Moment hierarchy for the spin-1/2 Heisenberg model on the stacked trellis lattice, J = (1, 1, 1, 1)

Spins 1/2 sit on the infinite stacked trellis lattice (identical layers directly above each other). Its 3D cell has two sites (A1, A2), and A1(1,0,0) is A1 shifted by (1,0,0) cells. Each cell's seven bonds form four symmetry classes:
class 1, J₁ = 1: A1–A1(1,0,0), A2–A2(1,0,0) (in a layer, making chains)
class 2, J₂ = 1: A1–A2, A1–A2(1,0,0) (in a layer, making chains)
class 3, J₃ = 1: A1–A2(0,1,0) (in a layer, making dimers)
class 4, J₄ = 1: A1–A1(0,0,1), A2–A2(0,0,1) (between layers, making chains)
H = Σ J Sᵢ·Sⱼ counts each bond once, with ħ = 1. Bound the ground-state energy per site, e.

Bounds and proved ranges are rounded outwards (lower ends down, upper ends up). Gaps and percentages come from the printed numbers.

Let c₁, c₂, c₃, c₄ be the means of ⟨S·S⟩ over each class. Then e = c₁ + c₂ + 0.5 c₃ + c₄. Adding angular momenta shows 2c₁ + 2c₂ + c₃ + 2c₄ ≥ −9/4 on a seven-arm star (A1, A2, A1(1,0,0), A1(−1,0,0), A1(0,0,1), A1(0,0,−1), A2(1,0,0), A2(0,1,0)). Multiplying by 0.5 gives e ≥ −1.1250.

Any state bounds e from above. These repeat a unit along the given cell vectors, perhaps with commuting or disjoint gates on top, so that interval arithmetic can evaluate them on the infinite lattice.
optimized unit | repeated by | e ≤
22 unentangled spins | (2,−1,−1) (1,1,−1) (1,0,3) | −0.6324
four spins with 14 commuting gates exp(−iθSᶻSᶻ), one a bond, in local axes | (1,0,1) (1,0,−1) (0,1,0) | −0.7769
one 16-site cluster | (3,−1,0) (1,1,0) (0,0,2) | −0.7253
one 16-site cluster joined by four 4-site gates | (3,−1,0) (1,1,0) (0,0,2) | −0.7843

The matrix ⟨P†Q⟩ over any list of operators is positive semidefinite in every state. A ground state averaged over symmetries keeps its energy, so entries can be equated under translations and 8 point operations, and many vanish or coincide by spin symmetries and time reversal. Optimizing over the remaining entries, or moments, is a semidefinite program, whose dual certificate is verified in interval arithmetic. The list is centred on A1, with 1 included, and reach is the sum of an operator's sites' distances from the centre, in bonds. For example, with A1, A1(1,0,0), A2 as sites 0 to 2, the matrix's real part, summed over components, includes
P \ Q | S₀ | S₁ | S₂ | iS₀×S₁ | iS₀×S₂
S₀ | 3/4 | c₁ | c₂ | −c₁ | −c₂
S₁ | c₁ | 3/4 | ⟨S₁·S₂⟩ | c₁ | 0
S₂ | c₂ | ⟨S₁·S₂⟩ | 3/4 | 0 | c₂
iS₀×S₁ | −c₁ | c₁ | 0 | 3/8 − (1/2)c₁ | (1/2)⟨S₁·S₂⟩
iS₀×S₂ | −c₂ | 0 | c₂ | (1/2)⟨S₁·S₂⟩ | 3/8 − (1/2)c₂

rung | operators added (how many) | moments | e ≥ | relative gap to −0.7843 | uncertified c₁, c₂, c₃, c₄ | seconds
1 | Sᵢ to reach 1 (8) | 12 | −1.9688 | 151% | −0.66, −0.19, −0.75, −0.75 | <0.1
2 | Sᵢ to reach 2 (30) | 50 | −1.9688 | 151% | −0.66, −0.19, −0.75, −0.75 | <0.1
3 | Sᵢ·Sⱼ on bonds to reach 3 (46) | 194 | −1.2860 | 64% | −0.40, −0.14, −0.50, −0.50 | <0.1
4 | Sᵢ×Sⱼ on bonds to reach 3 (46) | 460 | −0.9164 | 17% | −0.28, −0.12, −0.34, −0.34 | 0.2
5 | rank-2 SᵢSⱼ on bonds to reach 3 (46) | 460 | −0.9164 | 17% | −0.28, −0.12, −0.34, −0.34 | 0.2
6 | products of spins two steps apart to reach 2 (120) | 1351 | −0.8851 | 13% | −0.27, −0.12, −0.33, −0.33 | 1
7 | three-spin products to reach 2 (84) | 1351 | −0.8788 | 12% | −0.27, −0.11, −0.33, −0.33 | 2
8 | Sᵢ to reach 3 (77); Sᵢ·Sⱼ on bonds to reach 4 (58); Sᵢ×Sⱼ on bonds to reach 4 (58); rank-2 SᵢSⱼ on bonds to reach 4 (58); products of spins two steps apart to reach 3 (192); three-spin products to reach 3 (236) | 3812 | −0.8654 | 10% | −0.27, −0.10, −0.33, −0.33 | 27
Rank 2 is the symmetric traceless part of the tensor product, and pairs two steps apart get all three products. Three-spin products live on connected triples, as Sᵢ(Sⱼ·Sₖ) and Sᵢ·(Sⱼ×Sₖ). The levels of a three-arm star require 2c₁ + c₃ ≥ −1.25, but rungs 1, 2 and 3 have −2.07, −2.07 and −1.30. Rung 4 has −0.90.

Starting from rung 7's −0.8788, each group of operators is either dropped or extended by one shell, and the extensions' gains were used to choose rung 8:
operators | e ≥ if dropped | next reach (how many) | moments | e ≥ if extended
Sᵢ | −0.8976 | 3 (77) | 1826 | −0.8705
Sᵢ·Sⱼ on bonds | −0.8791 | 4 (58) | 1474 | −0.8788
Sᵢ×Sⱼ on bonds | −0.8974 | 4 (58) | 1580 | −0.8788
rank-2 SᵢSⱼ on bonds | −0.8788 | 4 (58) | 1703 | −0.8788
products of spins two steps apart | −0.8999 | 3 (192) | 1988 | −0.8772
three-spin products | −0.8851 | 3 (236) | 1619 | −0.8711
Dropping products of spins two steps apart costs most, 0.0211 or 22% of that rung's gap. Of the extensions that were run, that of Sᵢ gains most, 0.0083 or 8.8% of that rung's gap. Adding Sᵢ·Sⱼ on bonds gained 0.6828 at first, but only 0.0003 of that is lost by dropping them now.

Rung 8 raises the −1.1250 worked out above to −0.8654, with a separate certificate that isn't printed. So −0.8654 ≤ e ≤ −0.7843, which is 0.1519 to 0.2330 below the unentangled state's −0.6324. Diagonalizing 20 sites with periods (3,0,−1) (1,−1,2) (0,1,1) gives an uncertified −0.8425. Minimizing and maximizing a mean under rung 7 and e ≤ −0.7843 bounds it too.
symmetry-averaged mean | rung 8, uncertified | best trial state | proved range
c₁ | −0.274 | −0.269 | −0.424 to −0.020
c₂ | −0.100 | −0.048 | −0.275 to 0.036
c₃ | −0.330 | −0.311 | not run
c₄ | −0.327 | −0.312 | −0.440 to −0.146
S·S on A1–A2(1,1,0) (2 steps) | 0.187 | not run | ≥ −0.077
S·S on A1–A2(0,0,1) (2 steps) | 0.067 | not run | −0.065 to 0.174
S·S on A1–A2(1,1,1) (3 steps) | −0.189 | not run | −0.337 to 0.122
S·S on A1–A2(−1,0,1) (3 steps) | −0.156 | not run | not run
S·S on A1–A2(2,1,1) (4 steps) | 0.111 | not run | not run

At other values of J₃, rung 7 and a state with commuting gates, its repeating unit and angles chosen afresh for each row, give these bounds, beside the rung's uncertified means:
J₃ | e ≥ | e ≤ | relative gap | c₁ | c₂ | c₃ | c₄ | S·S on A1–A2(1,1,0)
0.25 | −0.7788 | −0.6808 | 14% | −0.29 | −0.11 | −0.19 | −0.35 | 0.15
0.5 | −0.8061 | −0.7092 | 14% | −0.29 | −0.11 | −0.25 | −0.35 | 0.17
0.75 | −0.8397 | −0.7412 | 13% | −0.28 | −0.11 | −0.29 | −0.34 | 0.18
1.25 | −0.9230 | −0.8165 | 13% | −0.26 | −0.11 | −0.37 | −0.32 | 0.19
1.5 | −0.9720 | −0.8598 | 13% | −0.25 | −0.11 | −0.41 | −0.31 | 0.19
2 | −1.0829 | −0.9581 | 13% | −0.23 | −0.10 | −0.48 | −0.28 | 0.18